A massless particle in a double Gaussian well in one dimension: local-energy bounds for a nonlocal operator

In the continuum in one dimension (ħ = c = 1), H = |p| + V(r), where |p| = √(−∇²), r = |x| and V = −15e^(−r²) + 20e^(−4r²). Bound the lowest level E for even parity and odd parity. Gaps are relative to the binding energy.

Bounds are rounded outwards (lower ones down, upper ones up). Gaps come from the printed numbers.

Dividing out x turns the odd sector into the radial problem in D = 3 dimensions, and the even one has D = 1. The kernel of |p| is negative off the diagonal, so Barta's inequality survives: E ≥ inf L, with L = V + (|p|ψ)/ψ, for any positive ψ. Take ψ = z^h Q(z), with z = a²/(a² + r²), h = (D + 1)/2 and a polynomial Q. Since z^h is the Poisson kernel, |p| acts on it by a derivative in a, and further derivatives give |p|z^(h+j) = z^h Tⱼ(z)/a, with T₀ = 2hz − 1 and Tⱼ₊₁ = Tⱼ + [Tⱼ/2 − (1 − z)(hTⱼ + zTⱼ′)]/(h + j). For each number of terms, a is chosen anew and linear programs choose Q, which is rounded to integers, and interval arithmetic proves each infimum. The tables show L at a few radii, the Ritz upper bound from the same functions, and the gap between the two bounds.

For even parity, D = 1, and the recursion starts with T₀ = −1 + 2z, T₁ = −1/2 − 2z + 4z², T₂ = −3/8 − 3z/4 − 3z² + 6z³ and T₃ = −5/16 − z/2 − z² − 4z³ + 8z⁴.
- a = 1.5 and Q = 1 give L = V + (−2 + 4z)/3 ≥ −6.1, tightest at r ≈ 0.76. This ψ has ⟨|p|⟩ = 1/3 and ⟨V⟩ ≈ −1.6629.
- a = 0.8 and Q = 11 − 10z give L = V + (−15 + 105z − 100z²)/(2Q) ≥ −5.4, tightest at r ≈ 0.77.
- a = 0.6 and Q = 19 − 38z + 20z² give L = V + (−75 + 990z − 2120z² + 1200z³)/(6Q) ≥ −5.1, tightest at r ≈ 0.77.
- a = 0.8 and Q = 1 + 47z − 98z² + 51z³ give L = V + (−295 − 3520z + 34480z² − 63360z³ + 32640z⁴)/(64Q) ≥ −4.7, tightest at r ≈ 0.77.
- a = 0.8 and Q = 36 − 487z + 2731z² − 5822z³ + 5270z⁴ − 1726z⁵ give L ≥ −4.09, tightest at r ≈ 0.84 and 1.7.
terms | L(0.15) | L(0.5) | L(1) | L(2) | L(5) | lower | upper | gap | lower bound's time
1 | 4.27 | −3.79 | −4.90 | −0.46 | −0.56 | −6.1 | −1.329 | 127% | 6 ms
2 | 1.04 | −3.17 | −4.39 | −0.40 | −0.58 | −5.4 | −2.795 | 69% | 0.1 s
3 | −0.02 | −3.50 | −4.17 | −0.35 | −0.55 | −5.1 | −2.995 | 56% | 0.1 s
4 | 0.03 | −3.46 | −3.95 | −1.03 | −2.68 | −4.7 | −3.621 | 29% | 0.2 s
6 | 1.51 | −3.69 | −3.90 | −3.30 | −0.34 | −4.09 | −3.757 | 8.8% | 1.6 s
With up to eight terms Ritz reaches −3.770, which leaves a gap of 8.5% of the binding energy, itself about 3.77.

For odd parity, D = 3, and the recursion starts with T₀ = −1 + 4z, T₁ = −1/4 − 2z + 6z², T₂ = −1/8 − z/2 − 3z² + 8z³ and T₃ = −5/64 − z/4 − 3z²/4 − 4z³ + 10z⁴.
- a = 1.2 and Q = 1 give L = V + (−5 + 20z)/6 ≥ −4.9, tightest at r ≈ 0.78. This ψ has ⟨|p|⟩ = 5/4 and ⟨V⟩ ≈ −3.6155.
- a = 0.8 and Q = 8 − 7z give L = V + (−125 + 920z − 840z²)/(16Q) ≥ −4.7, tightest at r ≈ 0.79.
- a = 0.6 and Q = 9 − 21z + 13z² give L = V + (−215 + 2860z − 6600z² + 4160z³)/(24Q) ≥ −4.33, tightest at r ≈ 0.79.
- a = 0.8 and Q = 1 + 30z − 67z² + 37z³ give L = V + (−965 − 10160z + 113040z² − 218880z³ + 118400z⁴)/(256Q) ≥ −4.1, tightest at r ≈ 0.78.
- a = 0.8 and Q = 13 − 171z + 953z² − 2062z³ + 1908z⁴ − 640z⁵ give L ≥ −3.62, tightest at r ≈ 0.85.
terms | L(0.15) | L(0.5) | L(1) | L(2) | L(5) | lower | upper | gap | lower bound's time
1 | 6.06 | −2.32 | −4.02 | −0.23 | −0.65 | −4.9 | −2.365 | 74% | 8 ms
2 | 2.59 | −2.17 | −3.89 | −0.40 | −0.82 | −4.7 | −2.854 | 54% | 0.2 s
3 | 9.08 | −3.25 | −3.65 | −0.40 | −0.84 | −4.33 | −3.029 | 38% | 0.2 s
4 | 6.02 | −3.28 | −3.47 | −1.01 | −2.63 | −4.1 | −3.345 | 22% | 0.3 s
6 | 4.04 | −3.54 | −3.51 | −2.62 | −0.38 | −3.62 | −3.408 | 6.2% | 0.9 s
With up to eight terms Ritz reaches −3.413, which leaves a gap of 6.1% of the binding energy, itself about 3.41.

The step from even parity to odd parity is between 0.15 and 0.68.